Lower bounds from smaller clusters, for a biexciton with hole masses 3 and 1.5 and electron masses 2 and 1

Four point charges move in continuous three-dimensional space, with H = Σ pᵢ²/2mᵢ + Σᵢ<ⱼ qᵢqⱼ/rᵢⱼ and ħ = 1. Particles 1 to 4 have charges +1, −1, +1, −1 and masses 3, 2, 1.5, 1. E is the bottom of the spectrum, at zero total momentum. Labels such as 12 name groups of particles. Bound E by splitting H.

Bounds are rounded outwards (lower ones down, upper ones up), with the hydrogen molecules' inverse masses and each ν in the sums over pairs rounded down. Gaps, and percentages of them, come from the printed numbers.

If H is split into pieces, E is at least the sum of their ground energies. An attraction −g/r with kinetic energy νk²/2, where the momentum k is conjugate to the separation, has the ground energy −g²/(2ν). An isolated pair has ν = 1/mᵢ + 1/mⱼ:
attracting pairs | g | ν | energy alone
12 | 1 | 5/6 | −0.6
14 | 1 | 4/3 | −0.375
23 | 1 | 7/6 | −3/7
34 | 1 | 5/3 | −0.3

Drop the repulsions (13, 24) and divide each particle's kinetic energy equally among its attractions. Rounded down, the pairs get ν₁₂ = 5/12; ν₁₄ = 2/3; ν₂₃ = 7/12; ν₃₄ = 5/6, so E ≥ −½[1/(5/12) + 1/(2/3) + 1/(7/12) + 1/(5/6)] ≥ −3.4072. Better, particle 1 gives 0.77 to 12 and 0.23 to 14; 2 gives 0.74 to 12 and 0.26 to 23; 3 gives 0.74 to 23 and 0.26 to 34; 4 gives 0.55 to 14 and 0.45 to 34. Then ν₁₂ = ν₁₄ = 0.6266; ν₂₃ = ν₃₄ = 0.6233, and E ≥ −½[2 × 1/0.6266 + 2 × 1/0.6233] ≥ −3.2003.

At zero total momentum p₁ can be eliminated, and any combination Σcₙpₙ with cⱼ − cᵢ = 1 (and c₁ = 0) is conjugate to the separation of i and j. A semidefinite program picks
k₁₂ = p₂ + 0.559p₃ + 0.349p₄, ν₁₂ = 0.708
k₁₄ = 0.202p₂ + 0.362p₃ + p₄, ν₁₄ = 0.93
k₂₃ = −0.296p₂ + 0.704p₃ + 0.185p₄, ν₂₃ = 0.864
k₃₄ = −0.101p₂ − 0.471p₃ + 0.529p₄, ν₃₄ = 1.023
To three decimals, Σνk² is 0.832p₂² + 0.998p₃² + 1.332p₄² + 0.665p₂·p₃ + 0.666p₂·p₄ + 0.665p₃·p₄, and twice the kinetic energy is 0.833p₂² + p₃² + 1.333p₄² + 0.667p₂·p₃ + 0.667p₂·p₄ + 0.667p₃·p₄. Unrounded, the latter minus the former is positive semidefinite. So E ≥ −½[1/0.708 + 1/0.93 + 1/0.864 + 1/1.023] ≥ −2.3114.

A triple can also keep part of a repulsion. Each takes a positive part of the kinetic form, which fixes its three ν (rounded here, with their shares of the isolated values; the rest of each is spent in triples that lack that pair). Its energy is at least inf (hφ)/φ for its Hamiltonian h and any φ > 0 (Barta). Here log φ is a polynomial of 255 terms in compactified distances, and Bernstein expansions verify the infimum. With optimized shares:
124: potential −0.47/r₁₂ − 0.63/r₁₄ + 0.6/r₂₄, with ν₁₂ = 0.3814 (46%), ν₁₄ = 0.6509 (49%), ν₂₄ = 0.1925 (13%). Its pair 14 alone would have −0.3049, and the triple is above −0.30716.
123: potential −0.53/r₁₂ − 0.67/r₂₃ + 0.67/r₁₃, with ν₁₂ = 0.4451 (53%), ν₂₃ = 0.6780 (58%), ν₁₃ = 0.1130 (11%). Its pair 23 alone would have −0.3310, and the triple is above −0.33308.
234: potential −0.33/r₂₃ − 0.51/r₃₄ + 0.4/r₂₄, with ν₂₃ = 0.4341 (37%), ν₃₄ = 0.7497 (45%), ν₂₄ = 0.0818 (5.5%). Its pair 34 alone would have −0.1735, and the triple is above −0.17522.
134: potential −0.37/r₁₄ − 0.49/r₃₄ + 0.33/r₁₃, with ν₁₄ = 0.6005 (45%), ν₃₄ = 0.8044 (48%), ν₁₃ = 0.0506 (5.1%). Its pair 34 alone would have −0.1492, and the triple is above −0.18110.
So E ≥ −0.30716 − 0.33308 − 0.17522 − 0.18110 ≥ −0.9966.

Alternatively, keep all six forces. At each distance R of its nuclei, a hydrogen molecule's electrons lie above the clamped curve W(R), which includes 1/R and is bounded below separately. Let −ε(s) be the resulting lower bound on the nuclear motion sk²/2 + W, so that ε(0) = 1.1746. Let 2 and 4 play the molecule's electrons, with an inverse mass of at least a = 0.5, and keep only the relative motion of 1 and 3, whose inverse masses, rounded down, add up to ν = 0.9999. Scaling gives s = ν/a ≥ 1.9, and E ≥ −ε/a = −1.0118/0.5 ≥ −2.0236. Better, give a share θ of the whole potential to this molecule, with a = 0.5, and the rest to a second, of opposite charges, in which 1 and 3 play the electrons, with inverse mass b = 0.3333. What is left lets the nuclei vibrate with s = (0.9999 − 2b)/a ≥ 0.66 and (1.5 − 2a)/b ≥ 1.5. So E ≥ −1.0118θ²/a − 1.0118(1 − θ)²/b, whose maximum, near θ = 0.600, is at least −1.2143. The value ε = 1.0118 isn't set by the well, but is all that is proved about W beyond R = 170.

From above, 200 correlated Gaussians give E ≤ −0.9017, in ball arithmetic. Relative to that energy:
pieces | E ≥ | gap | seconds
pairs, equal shares | −3.4072 | 278% | –
pairs, tuned shares | −3.2003 | 255% | –
pairs, mixed momenta | −2.3114 | 156% | 0.03
triples | −0.9966 | 11% | 110
one hydrogen molecule | −2.0236 | 124% | –
two hydrogen molecules | −1.2143 | 35% | –
Thus −0.9966 ≤ E ≤ −0.9017, from the row for triples. Triples close 93% of the gap that pairs leave.

The rest is uncertified. The triples' own trial energies add up to −0.9900, so up to about 7.0% of their gap comes from bounding them, and the rest from the splitting. With the repulsions dropped, the best triples would give about −2.24. In the Gaussian state the repulsion is 0.234 (13) and 0.228 (24), or 33% of the pairs' gap of 1.4097. Each triple's mean in that state exceeds its bound. The last column is the loss, relative to |E|, of the best splitting without that triple and its copies.
triple | mean | excess, over all copies | loss without it
124 | −0.28054 | 0.02662 | 22%
123 | −0.31148 | 0.02160 | 29%
234 | −0.15525 | 0.01997 | 14%
134 | −0.15451 | 0.02659 | 14%

The relaxations' optimal ⟨1/r⟩, beside the Gaussian state's:
pairs | coupling | pairs' optimum | triples' optimum | Gaussians
12 | −1 | 1.41 | 0.94 | 1.14
13 | +1 | dropped | 0.35 | 0.234
14 | −1 | 1.08 | 0.57 | 0.266
23 | −1 | 1.16 | 0.60 | 0.281
24 | +1 | dropped | 0.32 | 0.228
34 | −1 | 0.978 | 0.54 | 0.581